Cluster expansion of a lattice gas on the sodalite net: how to share the energy among clusters

The infinite sodalite net has sites (2,1,0), (1,2,0), (2,0,1), (0,2,1), (1,0,2), (0,1,2), repeated with periods (2,2,2), (2,−2,2) and (−2,2,2), with metric R² = x² + y² + z². Each site has an occupation n = 0 or 1, and H = Σ V nᵢnⱼ + Σ W nᵢnⱼnₖ − Σ μ nᵢ, counting each pair once, with couplings labelled by symmetry class. W acts on every image of the right triangle (2,−1,0), (2,1,0), (2,0,1) (2 per site).

class | R² | example | pairs per site
1 | 2 | (2,1,0) to (1,2,0) | 2
2 | 4 | (2,−1,0) to (2,1,0) | 1
3 | 6 | (1,2,0) to (2,0,1) | 4

Bound the ground-state energy per site, E₀, for (V₁, V₂, V₃, W, μ) = (5, 3, 1, 1, 12), (8, 2, 1, 1, 16) and (5, 2, 3, 1, 16).

With spatial averages θ = ⟨n⟩, P = ⟨nᵢnⱼ⟩ and T = ⟨nᵢnⱼnₖ⟩, the energy per site is E = 2V₁P₁ + V₂P₂ + 4V₃P₃ + 2WT − μθ. If a cluster's energy ε averages to E over its symmetry images, then E₀ ≥ min ε. Equal shares divide each coefficient by the number of such terms in the cluster. Optimized shares, from a linear program, move weight between terms that are congruent under the lattice's symmetries. Consistent marginals also allow differences of congruent products that are not in H, which average to zero too. Every bound is checked exactly on all states. The clusters need not be nested, and a site's letter also stands for its value.

sites | cluster | terms in θ, P₁, P₂, P₃, T | states up to symmetry
5 | a (2,0,−1), b (2,1,0), c (1,2,0), d (3,2,0), e (2,0,1) | 5, 4, 2, 4, 2 | 12
7 | a (2,0,−1), b (2,−1,0), c (2,1,0), d (1,2,0), e (3,2,0), f (2,3,0), g (2,0,1) | 7, 8, 4, 4, 8 | 42
8 | a (2,0,−1), b (2,−1,0), c (2,1,0), d (1,2,0), e (3,2,0), f (2,0,1), g (1,0,2), k (3,0,2) | 8, 8, 4, 8, 6 | 88
12 | a (1,0,−2), b (3,0,−2), c (2,0,−1), d (1,−2,0), e (3,−2,0), f (2,−1,0), g (2,1,0), k (1,2,0), l (3,2,0), m (2,0,1), o (1,0,2), p (3,0,2) | 12, 12, 6, 16, 8 | 378
13 | a (1,−2,0), b (3,−2,0), c (2,−1,0), d (2,1,0), e (1,2,0), f (3,2,0), g (2,0,1), k (0,−1,2), l (4,−1,2), m (1,0,2), o (3,0,2), p (0,1,2), r (4,1,2) | 13, 12, 6, 16, 6 | 1140

The 7-site cluster can be checked by hand. The table below lists its states up to symmetry, with their sums of the terms in θ, P₁, P₂, P₃, T, and their energies.
For (5, 3, 1, 1, 12), equal shares for (θ, P₁, P₂, P₃, T) are (−12/7, 5/4, 3/4, 1, 1/4), which gives ε₁ ≥ −123/28. Adding −(31/84)(a + d + e + g) + (41/28)(b + f) − (61/42)c − (5/6)(ab + bg + df + ef) + (5/6)(ac + cd + ce + cg) + (1/2)(ag + de) − (1/2)(bc + cf), which averages to 0, gives ε₁′ ≥ −19/6.
For (8, 2, 1, 1, 16), equal shares are (−16/7, 2, 1/2, 1, 1/4), which gives ε₂ ≥ −89/14. Adding −(3/14)(a + d + e + g) + (25/14)(b + f) − (19/7)c − (1/2)(ab + bg + df + ef) + (1/2)(ac + cd + ce + cg), which averages to 0, gives ε₂′ ≥ −5.
For (5, 2, 3, 1, 16), equal shares are (−16/7, 5/4, 1/2, 3, 1/4), which gives ε₃ ≥ −89/14. Adding −(8/7)(a + d + e + g) + (16/7)(b + f) − (83/84)(ab + bg + df + ef) + (83/84)(ac + cd + ce + cg) + (71/42)(ag + de) − (71/42)(bc + cf) − (65/84)(abg + def) + (19/28)(abc + bcg + cdf + cef) − (7/12)(acg + cde), which averages to 0, gives ε₃′ ≥ −14/3.

abcdefg | sums of its terms | 28ε₁ | 12ε₁′ | 28ε₂ | 4ε₂′ | 28ε₃ | 42ε₃′
0000000 | 0, 0, 0, 0, 0 | 0 | 0 | 0 | 0 | 0 | 0
0000001 | 1, 0, 0, 0, 0 | −48 | −25 | −64 | −10 | −64 | −144
0000010 | 1, 0, 0, 0, 0 | −48 | −3 | −64 | −2 | −64 | 0
0000011 | 2, 0, 0, 0, 0 | −96 | −28 | −128 | −12 | −128 | −144
0000101 | 2, 0, 0, 1, 0 | −68 | −38 | −100 | −16 | −44 | −162
0000110 | 2, 1, 0, 0, 0 | −61 | −23 | −72 | −6 | −93 | −133
0000111 | 3, 1, 0, 1, 0 | −81 | −36 | −108 | −12 | −73 | −151
0001100 | 2, 0, 1, 0, 0 | −75 | −35 | −114 | −18 | −114 | −196
0001101 | 3, 0, 1, 2, 0 | −67 | −36 | −122 | −20 | −10 | −88
0001110 | 3, 2, 1, 0, 1 | −46 | −25 | −59 | −7 | −101 | −196
0001111 | 4, 2, 1, 2, 1 | −38 | −26 | −67 | −9 | 3 | −88
0010000 | 1, 0, 0, 0, 0 | −48 | −38 | −64 | −20 | −64 | −96
0010001 | 2, 1, 0, 0, 0 | −61 | −38 | −72 | −20 | −93 | −146
0010010 | 2, 0, 1, 0, 0 | −75 | −38 | −114 | −20 | −114 | −146
0010011 | 3, 1, 1, 0, 0 | −88 | −38 | −122 | −20 | −143 | −196
0010101 | 3, 2, 0, 1, 0 | −46 | −26 | −52 | −16 | −38 | −70
0010110 | 3, 2, 1, 0, 1 | −46 | −30 | −59 | −13 | −101 | −146
0010111 | 4, 3, 1, 1, 1 | −31 | −18 | −39 | −9 | −46 | −70
0011100 | 3, 2, 1, 0, 1 | −46 | −20 | −59 | −17 | −101 | −118
0011101 | 4, 3, 1, 2, 1 | −3 | 4 | −11 | −9 | 38 | 84
0011110 | 4, 4, 2, 0, 4 | 18 | −1 | 24 | −2 | −60 | −90
0011111 | 5, 5, 2, 2, 4 | 61 | 23 | 72 | 6 | 79 | 112
0100010 | 2, 0, 0, 0, 0 | −96 | −6 | −128 | −4 | −128 | 0
0100011 | 3, 1, 0, 0, 0 | −109 | −26 | −136 | −8 | −157 | −133
0100111 | 4, 2, 0, 1, 0 | −94 | −34 | −116 | −8 | −102 | −140
0101100 | 3, 0, 1, 0, 0 | −123 | −38 | −178 | −20 | −178 | −196
0101101 | 4, 1, 1, 2, 0 | −80 | −34 | −130 | −16 | −39 | −77
0101110 | 4, 2, 1, 0, 1 | −94 | −28 | −123 | −9 | −165 | −196
0101111 | 5, 3, 1, 2, 1 | −51 | −24 | −75 | −5 | −26 | −77
0110010 | 3, 0, 2, 0, 0 | −102 | −38 | −164 | −20 | −164 | −196
0110011 | 4, 2, 2, 0, 1 | −73 | −30 | −109 | −13 | −151 | −196
0110111 | 5, 4, 2, 1, 2 | −16 | −10 | −26 | −2 | −54 | −70
0111100 | 4, 2, 2, 0, 1 | −73 | −20 | −109 | −17 | −151 | −168
0111101 | 5, 4, 2, 2, 2 | 12 | 12 | 2 | −2 | 30 | 84
0111110 | 5, 4, 3, 0, 4 | −9 | −1 | −26 | −2 | −110 | −140
0111111 | 6, 6, 3, 2, 5 | 76 | 31 | 85 | 13 | 71 | 112
1001101 | 4, 0, 2, 4, 0 | −38 | −22 | −116 | −20 | 108 | 112
1001111 | 5, 2, 2, 4, 1 | −9 | −12 | −61 | −9 | 121 | 112
1011101 | 5, 4, 2, 4, 2 | 68 | 46 | 58 | 2 | 198 | 364
1011111 | 6, 6, 3, 4, 5 | 132 | 65 | 141 | 17 | 239 | 392
1101111 | 6, 4, 2, 4, 2 | 20 | −2 | −6 | 2 | 134 | 112
1111111 | 7, 8, 4, 4, 8 | 196 | 84 | 224 | 32 | 280 | 420

For (5, 3, 1, 1, 12), take particles only where 3x + z ≡ 1, 7 mod 8 (12-site cell, space group Cmce). Its moments (θ, P₁, P₂, P₃, T) are (1/3, 0, 1/6, 1/12, 0), so E₀ ≤ −19/6. The table gives a lowest state of each cluster under equal shares, and its lower bounds. Gaps, in brackets, are relative to the ordering energy (a uniformly random configuration’s energy minus this one’s), −3/2 + 19/6 = 5/3. Consistent marginals gain nothing over optimized shares on these clusters.

sites | lowest state | equal | optimized
5 | 00011 | −19/5 (38%) | −10/3 (10%)
7 | 0101100 | −123/28 (74%) | −19/6
8 | 01011011 | −5 (110%) | −19/6
12 | 110110011011 | −6 (170%) | −19/6
13 | 0010110110011 | −58/13 (78%) | −10/3 (10%)

So E₀ = −19/6. On 5 sites equal shares pick 00011, which, averaged over the cluster's symmetries, gives ⟨b⟩ = 0 but ⟨a⟩ = 1/2, although these are congruent.

For (8, 2, 1, 1, 16), take particles only at (1,2,0), (3,2,0), (2,0,1), (0,1,2), (0,3,2), (2,0,3), with periods (4,0,0), (0,4,0), (0,0,4) (12-site cell, space group Pm-3n). Its moments are (1/2, 0, 1/2, 1/2, 0), so E₀ ≤ −5. Gaps, in brackets, are relative to the ordering energy, −9/4 + 5 = 11/4. Consistent marginals gain nothing over optimized shares on these clusters.

sites | lowest state | equal | optimized
5 | 10111 | −34/5 (65%) | −36/7 (5.2%)
7 | 0101100 | −89/14 (49%) | −5
8 | 01011011 | −8 (109%) | −5
12 | 110110011011 | −28/3 (158%) | −5
13 | 1100110110011 | −293/39 (91%) | −36/7 (5.2%)

So E₀ = −5.

For (5, 2, 3, 1, 16), take particles only where x ≡ 1 mod 2 (6-site cell, space group I4/mmm). Its moments are (1/3, 0, 1/3, 0, 0), so E₀ ≤ −14/3. Gaps, in brackets, are relative to the ordering energy, −7/4 + 14/3 = 35/12. Consistent marginals gain nothing over optimized shares on these clusters.

sites | lowest state | equal | optimized
5 | 00110 | −27/5 (25%) | −24/5 (4.6%)
7 | 0101100 | −89/14 (58%) | −14/3
8 | 00011011 | −7 (80%) | −14/3
12 | 110110011011 | −28/3 (160%) | −14/3
13 | 0011000110011 | −83/13 (59%) | −14/3

So E₀ = −14/3.

The linear programs for the two largest clusters took 0.1 s on 12 sites and 0.4 s on 13 sites.